Zero-point isotope shift between ¹⁰B⁷⁵As and ¹¹B⁷⁵As

The ³Π state of ¹⁰B⁷⁵As, not rotating and with electron spin ignored, is modelled in cm⁻¹ on the whole line by

H = −5.51582 d²/dx² + V, V = 30350y² + 1100y³ − 100y⁴ − 600y⁵, y = 1 − e⁻ˣ < 1.

Here x = 1.7(r − 1.872) for a bond length r in Å, and the reduced mass 8.83251 u gives the kinetic coefficient K = 5.51582. V was fitted to CCSD(T)/def2-TZVPP energies from 1.62 to 2.24 Å (rms error 3 cm⁻¹ about its unrounded minimum) and made to keep a single well outside that range; the rounded numbers define H.

For ¹¹B⁷⁵As (reduced mass 9.59881 u) V is the same and K = 5.07548. With E(K) the lowest eigenvalue, bound Δ = E(5.51582) − E(5.07548), and the rms spread of r in ¹⁰B⁷⁵As. All claims are about this model, not about experiment.

Bounds, including derived ones and any figure marked "at least", are rounded outwards (lower ones down, upper ones up). Percentages of Δ come from the printed bounds, and ⟨V⟩ is the printed upper bound less the kinetic energy.

Sturm's theorem gives V ≥ 29733(y + 0.00031)² − 0.14, a Morse curve, so at each K used below

E(K) ≥ 1.00031√(29733K) − K/4 − 0.14.

This is 403.57 for ¹⁰B⁷⁵As and 387.18 for ¹¹B⁷⁵As. The state exp(−px − be⁻ˣ) has kinetic energy Kp/2. For ¹⁰B⁷⁵As, p = 73.73 and b = 74.2 give 203.34070 and ⟨V⟩ ≈ 204.46560, so E ≤ 407.80630, with energy variance 2.305. For ¹¹B⁷⁵As, p = 76.83 and b = 77.3 give 194.97456 and ⟨V⟩ ≈ 196.26766, so E ≤ 391.24222, with energy variance 1.887. From V ≥ 29700y², the next levels are at least 1201.8 and 1153.3. Temple's inequality subtracts 2.305/793.99 and 1.887/762.06, leaving the lower bounds 407.80338 and 391.23974.

Subtracting gives 12.3 ≤ Δ ≤ 20.7 with the Morse bound. But H is linear in K, so E(K) is concave, and the slope Δ/0.44034 lies between those of chords reaching a distance h further out on either side, to fictitious masses. Errors in E are then multiplied by 0.44034/h, while curvature costs more as h grows. With h = 0.8, the Morse formula gives E(6.31582) ≥ 431.76 and E(4.27548) ≥ 355.44, so

(431.76 − 407.8063)/0.8 ≤ Δ/0.44034 ≤ (391.24222 − 355.44)/0.8, or 13.1 ≤ Δ ≤ 19.8.

The table repeats this with three grades of bound on E, each also calculated at the fictitious masses. The last multiplies the trial state by a sextic in y (6 ms per mass), which gives [407.8053325, 407.8053326] and [391.2413862, 391.2413863] for the two real ones.

Δ from | Morse | Temple | Temple, 7 functions
subtraction | [12.3, 20.7] | [16.5611, 16.5666] | [16.5639462, 16.5639464]
h = 3 | [13.6, 21.1] | [14.4, 20.7] | [14.4, 20.7]
h = 0.8 | [13.1, 19.8] | [15.6, 17.7] | [15.6, 17.7]
h = 0.2 | [6, 26] | [16.0, 17.1] | [16.0, 17.1]
h = 0.05 | [−22, 53] | [16.16, 16.99] | [16.18, 16.97]
h = 0.01 | [−171, 196] | [16.09, 17.04] | [16.21, 16.93]

With the Morse bound, chords at h = 0.8 narrow the width from 51% of Δ to 40%. With Temple's, subtraction (0.033% of Δ) beats the best chords (5.0%, at h = 0.05). With 7 functions, subtraction (1.2×10⁻⁶% of Δ) beats the best chords (4.3%, at h = 0.01). The table's best ends give 16.5639462 ≤ Δ ≤ 16.5639464 cm⁻¹. The harmonic rule √30350·(√5.51582 − √5.07548) = 16.67139 is too high by at least 0.10; less the Morse term 0.44034/4 it is 16.56131, too low by at least 0.0026.

The slope dE/dK is ⟨−d²/dx²⟩. Chords to K = 5.51582 ± 0.006, with 11 functions, put it between 36.8348 and 36.8551, so Heisenberg's inequality gives Var x ≥ 1/(4·36.8551). In the other direction, the sum rule Σₙ(Eₙ − E₀)|x₀ₙ|² = 5.51582 gives Var x ≤ 5.51582/(E₁ − E₀). From V ≥ 29800(y + 0.002)² − 6, E₂ ≥ 1990, and Lehmann's method with 10 functions proves E₁ − E₀ ≥ 807.779. Dividing by the scale 1.7 Å⁻¹, the rms spread of r in ¹⁰B⁷⁵As lies in [4.844, 4.861] pm. A grid solution has 4.853 pm, with 0.64% of the sum rule beyond n = 1 (both uncertified). The harmonic value 4.8295 pm is too low by at least 0.014 pm.

Gaps and ratios use the printed bounds unless stated. Intermediate decimals and uncertified values are each rounded from full precision, but the Morse term is subtracted from the harmonic rule as printed.